Gap of a valence-bond solid of spins 3 and 2

An infinite chain repeats the sites A, B, C, of spins 3, 2, 3. H = Σhᵢ has P(4) + 3P(5) on AB, P(4) + 3P(5) on BC and P(3) + 3P(4) + 2P(5) + P(6) on CA, where P(J) projects two neighbours on total spin J. Bound the bulk gap Δ.

All bounds are rounded outwards (lower ones down, upper ones up). The percentage width comes from the printed bounds, as does the percentage after “at least”, which is rounded down.

The ground state Ω has n = 2, 2, 4 spin-½ singlets on AB, BC, CA, which caps J at 3, 3, 2, and is unique by the AKLT argument. With x = Sᵢ·Sᵢ₊₁:
AB, BC: J = 1, 2, 3, 4, 5 has x = −8, −6, −3, 1, 6, so h = −(x + 8)(x + 6)(x + 3)(x − 11)/2520
CA: J = 0, 1, 2, 3, 4, 5, 6 has x = −12, −11, −9, −6, −2, 3, 9, so h = −(x + 12)(x + 11)(x + 9)(13x³ − 595x² + 6444x − 20268)/7484400

Upper bounds. The single mode ΣuᵢSᵢᶻΩ is orthogonal to Ω. Sᵢᶻ raises a bond's total spin J by at most 1, so the bond costs K|uᵢ − uᵢ₊₁|², with K the product of the top J's probability, the mean squared matrix element and the first penalty. Correlations are ⟨SᵢᶻSⱼᶻ⟩ = (Sᵢ+1)(Sⱼ+1)/3 times −n/(n+2) for each bond between.
bond | J: probability | squared element | K | −n/(n+2)
AB | 1: 9/25, 2: 2/5, 3: 6/25 | 3 → 4: 25/28 | 3/14 | −1/2
BC | 1: 9/25, 2: 2/5, 3: 6/25 | 3 → 4: 25/28 | 3/14 | −1/2
CA | 0: 5/21, 1: 10/21, 2: 2/7 | 2 → 3: 2 | 4/7 | −2/3
For uᵢ = (−1)ⁱ a cell has energy 4 and squared norm 216/5, so Δ ≤ 5/54. Multiplying uᵢ by 1, 2, 1 on A, B, C changes these to 43/7 and 344/5, so Δ ≤ 5/56. Optimizing a plane wave that alters Ω's matrix-product tensors on 1, 2 sites (28, 150 parameters, 0.07 s) gives Δ ≤ 5/56, 0.0644 at a phase per cell of π. On 1 site, waves with Sᶻ = 0, 1, 2 give 5/56, 5/56, 0.277.

On three sites the penalized spins of the two bonds overlap by 6j symbols. The lowest sectors of h₁ + h₂ with several states in which both bonds can be penalized:
sites | total spin | bond spins | overlaps | least nonzero level
ABC | 2 | 4,5 × 4,5 | [[41/140,√11/70], [√11/70,1/210]] | (1960E² − 7238E + 4125)(1960E² − 8442E + 7625) = 0, E = 0.7042
ABC | 3 | 4,5 × 4,5 | [[1/2,1/7], [1/7,1/42]] | (196E² − 672E + 275)(196E² − 896E + 891) = 0, E = (24 − √301)/14
ABC | 4 | 4,5 × 4,5 | [[9/14,√39/21], [√39/21,1/14]] | (196E² − 616E + 143)(196E² − 952E + 983) = 0, E = (22 − √341)/14
ABC | 5 | 4,5 × 4,5 | [[17/28,1/2], [1/2,1/6]] | (56E² − 162E + 13)(56E² − 286E + 273) = 0, E = (81 − √5833)/56
BCA | 1 | 4 × 3 | [[1/√14]] | 14E² − 28E + 13 = 0, E = (14 − √14)/14
BCA | 2 | 4,5 × 3,4 | [[2√105/35,√55/35], [√1155/210,√5/70]] | 6860E⁴ − 54880E³ + 147042E² − 144550E + 36135 = 0, E = 0.3723
BCA | 3 | 4,5 × 3,4,5 | [[√77/14,1/2,1/7], [√77/21,1/7,1/42]] | 0.1013
BCA | 4 | 4,5 × 3,4,5,6 | [[√1155/210,69√55/770,4√105/105,√(13/2310)], [√5005/105,3√2145/385,√455/210,1/√6930]] | 0.6904
CAB has the same least levels as BCA.
Over all sectors, listed or not, the nonzero levels are at least 0.0826 on ABC; 0.1012 on BCA and CAB. As H² ≥ Σ(hᵢ + hᵢ₊₁)² − Σhᵢ², and h² is at most its largest weight times h, H² ≥ γH holds with γ, set by AB, equal to 0.1012 + 0.0826 − 3, which is not positive.

Lower bounds. Let εₘ be the least nonzero level of m consecutive terms with open ends. Terms more than 1 apart commute, so their products are ≥ 0, and ‖h‖ ≤ 3. Squaring the block and adding its translates, as Knabe did, then gives Δ ≥ (mεₘ − 3)/(m − 1), which no length below makes positive. More flexibly, a semidefinite program makes Σᵢⱼhᵢhⱼ/(m − |i − j|) − γΣhᵢ/m + Y⊗1 − 1⊗Y ≥ 0 on the block, where Y acts on the excited states of m − 1 terms, within each total spin. Over all translates Y cancels and only distant products are missing, so H² ≥ γH and Δ ≥ γ.
m | largest matrix | εₘ ≥ | its total spin and sites | unknowns in Y | γ | seconds
2 | 5 | 0.0826 | 5, ABC | 8 | fails (≈ −1.1) | 0.06
3 | 27 | 0.0837 | 2, ABCA | 179 | fails (≈ −0.089) | 0.3
4 | 150 | 0.0775 | 4, ABCAB | 4742 | 0.0526 | 27

What mattered at m = 4. Each version of that inequality is limited by a worst block state (uncertified), whose products at distance 0, 1, … add up to about the best γ, in units of its energy. With Y = 0 it has 18, 32, 32, 18% of its energy on successive terms, whereas Y forces equal shares, on average over where the block starts.
version | % of its energy in the leading parts of h | products by distance | γ
Y = 0 | CA(3): 31, AB(4): 30, BC(4): 30, CA(4): 4, the rest: 5 | 1.175, −1.562, 0.185, 0.002 | none
no products beyond distance 1 | AB(4): 29, BC(4): 29, CA(3): 27, CA(4): 6, the rest: 9 | 1.312, −1.665 | none
full | CA(3): 32.2, AB(4): 30.5, BC(4): 30.5, CA(4): 2.9, the rest: 3.9 | 1.1365, −1.2894, 0.2024, 0.0031 | 0.0526

So 0.0526 ≤ Δ ≤ 0.0644, a width of 18% of the upper bound. The bound from the best explicit u above is too high by at least 38%.